Building the Kantorovich potential of three electrons on 13 sites of a face-centred cubic lattice

A finite lattice model has three electrons, at most one per site. With coordinates in units of 1/√2, the sites are A (1,1,0), B (2,2,0), C (3,3,0), D (1,0,1), E (3,0,1), F (0,1,1), G (2,1,1), H (2,0,2), J (1,1,2), K (1,0,3), L (3,0,3), M (1,2,3), P (2,0,4). The softened Coulomb pair energy 500/√(r² + 4) is rounded to w = 224, 204, 189, 177, 167, 158, 151, 139, 134, 129, 121 at squared distances r² = 1, 2, 3, 4, 5, 6, 7, 9, 10, 11, 13. The mean occupations are ρ = A 0.2, B 0.2, C 0.1, D 0.3, E 0.2, F 0.2, G 0.4, H 0.4, J 0.4, K 0.2, L 0.1, M 0.2, P 0.1. A plan is a mixture of configurations (lists of occupied sites) with these means, and V is the least mean repulsion of any plan. No quantum state with these occupations has less.

The pair energies are
    B   C   D   E   F   G   H   J   K   L   M   P
A 224 177 224 189 224 224 189 204 167 151 167 139
B     224 189 189 189 224 177 189 151 151 167 134
C         151 167 151 189 151 158 129 139 151 121
D             204 224 224 224 224 204 177 177 167
E                 167 224 224 189 177 204 158 167
F                     204 189 224 189 151 189 151
G                         224 224 189 189 189 167
H                             224 224 224 189 204
J                                 224 189 224 189
K                                     204 204 224
L                                         177 224
M                                             189

Given any potential u on the sites, call a configuration's repulsion minus its sum of u its net energy. If c is the lowest of the 286 net energies, averaging gives V ≥ c + Σ u_i ρ_i. Start from the Hartree potential Σ_{j≠i} w_ij ρ_j, rounded: u = A 555, B 528, C 470, D 563, E 546, F 551, G 552, H 543, J 551, K 549, L 538, M 523, P 509. The lowest is BFL, with c = 491 − 528 − 551 − 538 = −1126, so V ≥ −1126 + 1629.4 = 503.4.

If every lowest configuration has at most k electrons in a set S, but ρ(S) > k, raising u on S by δ gains δ(ρ(S) − k), until a fuller configuration ties. Each step scans many sets for an S with a large gain. It lists the configurations that are lowest, then one that ties with them soonest and its present net energy.
1. S = GHJ has ρ = 1.2 but gets none from BFL. AJL has 1 there, at 544 − 555 − 551 − 538 = −1100, so δ = 26. Now u = (555, 528, 470, 563, 546, 551, 578, 569, 577, 549, 538, 523, 509), c = −1126, V ≥ 534.6.
2. S = DGHJKM has ρ = 1.9 but gets at most 1 from AJL, BFL. AGK has 2 there, at 580 − 555 − 578 − 549 = −1102, so δ = 24. Now u = (555, 528, 470, 587, 546, 551, 602, 593, 601, 573, 538, 547, 509), c = −1150, V ≥ 556.2.
3. S = ABCDEFGHJ has ρ = 2.4 but gets 2 from AGK, AHM, AJL. AHJ has 3 there, at 617 − 555 − 593 − 601 = −1132, so δ = 18. Now u = (573, 546, 488, 605, 564, 569, 620, 611, 619, 573, 538, 547, 509), c = −1186, V ≥ 563.4.
4. S = EP has ρ = 0.3 but gets none from AGK, AHJ, AHM, AJL, BHJ. AEK has 1 there, at 533 − 573 − 564 − 573 = −1177, so δ = 9. Now u = (573, 546, 488, 605, 573, 569, 620, 611, 619, 573, 538, 547, 518), c = −1186, V ≥ 566.1.
5. S = DFHKL has ρ = 1.2 but gets 1 from AEK, AGK, AHJ, AHM, AJL, BHJ, DEM. FGH has 2 there, at 617 − 569 − 620 − 611 = −1183, so δ = 3. Now u = (573, 546, 488, 608, 573, 572, 620, 614, 619, 576, 541, 547, 518), c = −1189, V ≥ 566.7.
6. S = CP has ρ = 0.2 but gets none from AEK, AGK, AHJ, AHM, AJL, BHJ, DEM, FGH, FGL. CDK has 1 there, at 484 − 488 − 608 − 576 = −1188, so δ = 1. Now u = (573, 546, 489, 608, 573, 572, 620, 614, 619, 576, 541, 547, 519), c = −1189, V ≥ 566.9.

No set is short now, yet the lowest configurations still can't be mixed into ρ. Maximizing over all potentials at once, a linear program, gives u = (571, 544, 487, 608, 575, 572, 626, 613, 627, 577, 540, 550, 518), c = −1194 and V ≥ 567.1. Its lowest configurations do yield a plan, which attains that bound:
probability | configuration | repulsion | sum of u
0.2 | BHJ | 177 + 189 + 224 = 590 | 1784
0.2 | DEM | 204 + 177 + 158 = 539 | 1733
0.1 | AGK | 224 + 167 + 189 = 580 | 1774
0.1 | AJL | 204 + 151 + 189 = 544 | 1738
0.1 | CHJ | 151 + 158 + 224 = 533 | 1727
0.1 | DGK | 224 + 204 + 189 = 617 | 1811
0.1 | FGH | 204 + 189 + 224 = 617 | 1811
0.1 | FGP | 204 + 151 + 167 = 522 | 1716
Hence V = 0.2·590 + 0.2·539 + 0.1·580 + 0.1·544 + 0.1·533 + 0.1·617 + 0.1·617 + 0.1·522 = 567.1, which is 247.33 below the mean field, Σ_{i<j} w_ij ρ_i ρ_j = 814.43. Relative to that 247.33, the gap was 26% initially, 13% after step 1, 1.5% after step 3, 0.16% after step 5 and 0.081% after step 6.

A state with this density exceeds V by its mean net energy above c. The next configurations are DEJ (1 above), FGK (1 above), GJK (1 above), AEJ (3 above), EFK (3 above) and EGJ (3 above), which ties with two others. So any state with this density, quantum or classical, whose repulsion is at most 567.2 has at least 90% of its probability on the 14 lowest ones.